Two-sided bounds on the π ionization energies of OHCHCHBH₂

C₂H₅BO is the planar all-trans zigzag OH–CH–CH–BH₂, numbered 1 to 4 in that order. Its chain bonds lie in the yz plane at ±30° to +y, with the even atoms towards +z, and all its angles are 120°, with the zigzag continued by the H on O1. It has O1–C2 = 1.33, C2–C3 = 1.36, C3–B4 = 1.52, O–H = 0.97, C–H = 1.09 and B–H = 1.19 Å. Ĥ is the Coulomb Hamiltonian of 4 π electrons (26 more are frozen) in 4 orbitals: π₁² π₂² of Hartree–Fock (RHF) in cc-pVDZ, and the 2 virtual π combinations closest to the STO-3G space. Its rounded integrals define a finite-basis problem, not the continuum one. Energies are in eV, with totals counted from E(RHF) = −178.169 Eh. The Fock levels are π₁ −16.23 (78% on O1), π₂ −9.49 (53% on C3), π₃ 4.96 (53% on B4) and π₄ 10.32 (40% on C3). Percentages are uncertified weights of orbitals on atoms and, below, of vectors in excitations i → a of the RHF determinant (only the largest are listed).

ψ is the lowest of 20 ¹A′ states (in Cs). Bound the vertical ionization energies I₁ ≤ I₂ ≤ …, counted within each symmetry, to ²A″ states of C₂H₅BO⁺ in the same orbitals, with trial spaces of up to n + 1 holes and n particles (1h, 2h1p, …) and sharp floors under higher levels. Bounds are rounded outwards. Widths are taken from the printed bounds; other table entries, intermediate steps and diagnostics use unrounded values.

As exceptions, the intervals for I + ε and comparisons between bounds come from the printed numbers. In the tables, the Ritz value θ₁ is an upper bound, and so is rounded up.

A converged Temple bound fixes ψ's energy at −0.5875. Counted from there, Ritz values θ_j are upper bounds on I_j. Let W be the Gram matrix of their residuals, with W₁₁ = σ₁². Let β_m be level m + 1, rounded down after an untimed diagonalization and proved by a Cholesky factorization, so that I_(m+1) ≥ β_m. If θ_m < β_m, the eigenvalues of the m×m matrix θ_j δ_jk − W_jk/√((β_m − θ_j)(β_m − θ_k)) are lower bounds on I₁ to I_m (Lehmann; Temple for m = 1).

²A″ has 20 states, beginning with 96% π₂ hole, 80% π₁ hole, 69% π₂² → π₃ and 60% π₁ π₂ → π₃, and β₁ = 14.86, β₂ = 17.47 and β₃ = 22.22. The bare π₂ hole has θ = 9.486 + 0.588, and 65% of its variance is from 2h1p terms; its largest part is 24% π₂² → π₄. At 2h1p, θ₁ = 9.718, θ₂ = 15.405, W₁₁ = 4.921, W₂₂ = 9.669 and |W₁₂| = 2.532. Temple gives I₁ ≥ 9.718 − 4.921/(14.86 − 9.718) ≈ 8.76. For m = 2 the diagonal is 9.718 − 4.921/7.752 = 9.08 and 15.405 − 9.669/2.065 = 10.72, and the coupling 2.532/√(7.752×2.065) = 0.633, so I₁ ≥ 8.86 and I₂ ≥ 10.93.
space | size | ms | θ₁ | σ₁ | I₁ ≥ (m = 1) | I₁ ≥ (m = 2) | I₁ ≥ (m = 3) | I₂ without β₁
1h | 2 | 0.7 | 10.08 | 2.94 | 8.27 | −23.23 | – | [9.29, 16.82]
2h1p | 10 | 0.7 | 9.72 | 2.22 | 8.76 | 8.86 | 9.25 | [13.99, 15.41]
3h2p | 18 | 0.9 | 9.5567 | 0.263 | 9.5436 | 9.5479 | 9.5512 | [14.8620, 14.8678]
At 3h2p, m = 3 is 2.4 times as tight as Temple. At 1h, m = 2 is 18 times looser than Temple.

The best bounds, including those from β, compare with Koopmans' theorem (ε is the Fock level, as rounded) as follows, for the distinct tabulated levels enclosed to within 2 eV:
state | largest part | I | width/I | Koopmans' −ε | I + ε
1 ²A″ | 96% π₂ hole | [9.5512, 9.5567] | 0.058% | 9.49 | [0.0612, 0.0667]
2 ²A″ | 80% π₁ hole | [14.8620, 14.8678] | 0.039% | 16.23 | [−1.3680, −1.3622]